A moment bootstrap for the ionic t–V model on the two-leg ladder at n = 1/2

Spinless fermions move on an infinite one-dimensional lattice with sites A, B, C and D in each cell. Each cell's bonds, with the far end's cell offset in brackets, are of two types:
  α (legs): A–C, B–D, C–A(1), D–B(1)
  β (rungs): A–B, C–D
Each site has three bonds.

  H = Σ_bonds [−t T_ij + V q_i q_j] + Σ_sites ε q_i,

with T_ij = c†_i c_j + h.c. and q_i = n_i − ½. Here t = 1 and V = 6; ε = −0.5 on A and D; ε = 0.5 on B and C. There are n = 1/2 fermions per site, or 2 per cell, and e is the ground-state energy per site. Which families of operators raise the lower bound on e most?

Bounds on e are rounded outwards (lower ones down, upper ones up). Gaps and percentages come from the rounded bounds.

For any operators O_a, the matrix ⟨O_a† O_b⟩ is positive semidefinite. The expectation values (moments) of a ground state averaged over the symmetries of H, particle–hole included, obey this. So the least energy of all symmetric moments that do, and that have the given density, is a lower bound, which a sum of squares certifies. Sites are named by position, so B1 is site B of cell 1. The equations of motion
  [c(A1), H] = −[c(C0) + c(B1) + c(C1)] − 0.5 c(A1) + 6 [q(C0) + q(B1) + q(C1)] c(A1),
  [c(B1), H] = −[c(D0) + c(A1) + c(D1)] + 0.5 c(B1) + 6 [q(D0) + q(A1) + q(D1)] c(B1)
suggest which O to try.

Positive density matrices on single bonds, kept throughout, give e ≥ −3.770691. At that optimum the amplitudes g = ⟨c†_i c_j⟩ around site A have Σg² = 3 × 0.4932² ≈ 0.730, above Pauli's limit ⟨n⟩(1 − ⟨n⟩) = 0.582 × 0.418 ≈ 0.243. Operators are taken from windows: those of radius 0 to 10, counted in bonds, around the sites A0 B0 C0 D0 A1 B1 C1 D1 hold 8, 12, 16, 20, …, 44 and 48 sites. Taking as O every c_i and c†_i in the largest window gives −3.035943. With windows of radius 0, 1, 2, 3, 5, 8 and 10 this bound is −3.056181, −3.046996, −3.039131, −3.036958, −3.036196, −3.035965 and −3.035943.

Upper bounds come from trial states. Uncorrelated sites, filled at random so as to minimize just the on-site terms, have energy −2.5. A Hartree–Fock state with about equal densities on equivalent sites gives e ≤ −2.612124. A matrix-product state of bond dimension 16 gives e ≤ −2.612346. A gap is the distance from a lower bound to −2.612346, relative to the energy −2.5 + 2.612346 = 0.112346 gained over the uncorrelated sites.

Each round now tries every remaining family and keeps the best. One-site operators fill the window of radius 7, and the others that of radius 6, which has 46 bonds. Here a pair i, j is a bond; a triple i, j, k is any three connected sites; l is two bonds from i. Adjoints are included. The 6-site ρ is the density matrix of the sites A0 B0 C0 D0 A1 B1. A ground state also has ⟨[H, O]⟩ = 0, which is tried for number-conserving O of low degree whose equation needs no new moments. Each entry is the rise of the rounded lower bound, in percent of the distance 0.423597 from −3.035943 to the upper bound, and 0 stands for anything under 0.05.
family | new moments at first | round 1 | round 2
{n_i, c†_i c_j} | 195 | 98.7 | 0.2
c_i c_j | 59 | 5.4 | 0
q_i c_j | 283 | 99.3 | 0.3
c_i c_j c_k | 189 | 0 | 0.2
c†_i c_l | 165 | 0 | 0
c_i c_l | 86 | 0 | 0
q_i c_l | 413 | 0 | 0.3
6-site ρ | 139 | 99.6 | kept
⟨[H, O]⟩ = 0 | 0 | no equations | 0.1
Most of what q_i c_j offered in round 1 is also supplied by 6-site ρ. Most of what {n_i, c†_i c_j} offered in round 1 is also supplied by 6-site ρ.

In the ladder each row adds to those above it. The last columns are some uncertified means at one optimum. Sums and limits use their unrounded values.
added | moments | largest matrix | seconds for this solve alone | lower bound | gap | q_i on A and D | q_i on B and C | T_ij on α | q_i q_j on α | T_ij on β | Σg² | Pauli's limit
bonds only | 5 | 2 | <0.1 | −3.770691 | 1031% | 0.082 | −0.082 | 0.986 | −0.250 | 0.986 | 0.730 | 0.243
c_i | 50 | 48 | <0.1 | −3.035943 | 377% | 0.224 | −0.224 | 0.500 | −0.250 | 0.347 | 0.155 | 0.200
6-site ρ | 189 | 48 | 0.1 | −2.614098 | 1.6% | 0.478 | −0.478 | 0.156 | −0.239 | 0.146 | 0.017 | 0.022
q_i c_j | 447 | 140 | 2 | −2.612797 | 0.40% | 0.482 | −0.482 | 0.149 | −0.239 | 0.144 | 0.016 | 0.017
all the others at once | 2028 | 256 | 21 | −2.612443 | 0.086% | 0.483 | −0.483 | 0.147 | −0.239 | 0.144 | 0.016 | 0.017

From the bound −2.612797 after round 2, leaving out 6-site ρ costs 0.002421; q_i c_j costs 0.001301; c_i costs 0.001159.

Result: −2.612443 ≤ e ≤ −2.612346, a gap of 0.086%.